Driven two-mode Jaynes–Cummings model: which of two sectors lies lower

A doublet (σz = ±1, σ₊ = σ₋† = |↑⟩⟨↓|) couples to untruncated oscillators a and b. In units of a's quantum,
H = a†a + b†b + 0.25σz + 0.2(abσ₊ + a†b†σ₋) + 0.25(σ₊ + σ₋).
E₁ is the lowest energy among the states that H connects to |0,0,↓⟩ (no quanta in a, none in b), and E₂ the same for |1,0,↓⟩. Enclose E₂ − E₁.

Bounds are rounded outwards (lower ones down, upper ones up), and pivots are rounded down. Gaps come from the printed numbers.

First sector. abσ₊ annihilates |0,0,↓⟩, and σ₊ and a†b†σ₋ alternately generate |0,0,↓⟩, |0,0,↑⟩, |1,1,↓⟩, |1,1,↑⟩, |2,2,↓⟩, …. In this chain d(n) = ⟨n|H|n⟩ and β(n) = ⟨n−1|H|n⟩², counting sites from 0.
|j,j,↓⟩: d(2j) = j + j − 0.25 = 2j − 0.25, β(2j) = 0.04j².
|j,j,↑⟩: d(2j+1) = j + j + 0.25 = 2j + 0.25, β(2j+1) = 0.0625.
Thus d = −0.25, 0.25, 1.75, 2.25, 3.75, 4.25, 5.75, 6.25, … and β = 0, 0.0625, 0.04, 0.0625, 0.16, 0.0625, 0.36, 0.0625, ….

Second sector. abσ₊ annihilates |1,0,↓⟩, and σ₊ and a†b†σ₋ alternately generate |1,0,↓⟩, |1,0,↑⟩, |2,1,↓⟩, |2,1,↑⟩, |3,2,↓⟩, ….
|j+1,j,↓⟩: d(2j) = (j+1) + j − 0.25 = 2j + 0.75, β(2j) = 0.04j(j+1).
|j+1,j,↑⟩: d(2j+1) = (j+1) + j + 0.25 = 2j + 1.25, β(2j+1) = 0.0625.
Thus d = 0.75, 1.25, 2.75, 3.25, 4.75, 5.25, 6.75, 7.25, … and β = 0, 0.0625, 0.08, 0.0625, 0.24, 0.0625, 0.48, 0.0625, ….

In the first sector, ψ = (20, −9, 1) has Σψ² = 482 and Σdψ² = −100 + 20.25 + 1.75 = −78, and the links subtract 2(180√0.0625 + 9√0.04) ≥ 93.6, so ⟨H⟩ ≤ (−78 − 93.6)/482 ≤ −0.356. For any weight q > 0, a link can lower the energy by at most qψ(n)² + (β/q)ψ(n−1)², by a completed square. So H ≥ diag R, with R(n) = d(n) − q(n) − β(n+1)/q(n+1) and q(0) = 0. In the second sector, q(2j) = j+1 and q(2j+1) = 2.5 give, for n ≥ 1,
R(2j) = 2j + 0.75 − (j+1) − 0.025 = j − 0.275,
R(2j+1) = 2j + 1.25 − 2.5 − 0.04(j+1) = 1.96j − 1.29.
Beyond site 3, R(n) ≥ R(4) = 1.725 ≥ x = 0.639, so there the pivots of H − x, eliminated inwards by p(n) = d(n) − x − β(n+1)/p(n+1), are at least q(n). From q(4) = 3, rounding down:
p(3): 2.611 − 0.24/3 → 2.531
p(2): 2.111 − 0.0625/2.531 → 2.086
p(1): 0.611 − 0.08/2.086 → 0.572
p(0): 0.111 − 0.0625/0.572 → 0.001
All are positive, so E₂ ≥ 0.639 > −0.356 ≥ E₁.

Conversely, for E₂, ψ = (20, −9, 1) has Σψ² = 482 and Σdψ² = 300 + 101.25 + 2.75 = 404, and the links subtract 2(180√0.0625 + 9√0.08) ≥ 95.09, so ⟨H⟩ ≤ (404 − 95.09)/482 ≤ 0.641. For E₁, q(2j) = 1.6j and q(2j+1) = 2.5 give
R(2j) = 2j − 0.25 − 1.6j − 0.025 = 0.4j − 0.275,
R(2j+1) = 2j + 0.25 − 2.5 − 0.025(j+1) = 1.975j − 2.275.
Beyond site 3, R(n) ≥ R(4) = 0.525 ≥ x = −0.358, and from q(4) = 3.2:
p(3): 2.608 − 0.16/3.2 → 2.558
p(2): 2.108 − 0.0625/2.558 → 2.083
p(1): 0.608 − 0.04/2.083 → 0.588
p(0): 0.108 − 0.0625/0.588 → 0.001
Hence 0.995 ≤ E₂ − E₁ ≤ 0.641 + 0.358 = 0.999.

With more digits, and the two gaps' sum relative to the splitting of about 0.997:
last site kept | E₁ | E₂ | both gaps/splitting | decided | time
1 | [−0.3574, −0.3535] | [0.6402, 0.6465] | 0.010 | yes | 7 ms
2 | [−0.356435, −0.356399] | [0.640555, 0.640629] | 1.1e-4 | yes | 5 ms
3 | [−0.35643351, −0.35643284] | [0.6405562, 0.6405585] | 3.0e-6 | yes | 6 ms
So 0.9969890 ≤ E₂ − E₁ ≤ 0.9969921 from the last row, against 1 without the coupling. The last row's upper states have ⟨a†a⟩ ≈ 0.00143, ⟨b†b⟩ ≈ 0.00143 and ⟨σz⟩ ≈ −0.694, against ⟨a†a⟩ ≈ 1.00, ⟨b†b⟩ ≈ 0.00298 and ⟨σz⟩ ≈ −0.679 (uncertified).

With the couplings scaled by λ:
λ | E₂ − E₁
0.25 | [0.999, 1.000]
0.5 | [0.999, 1.000]
0.75 | [0.998, 0.999]
1 | [0.996, 0.997]
1.25 | [0.993, 0.994]
1.5 | [0.989, 0.990]
2 | [0.977, 0.978]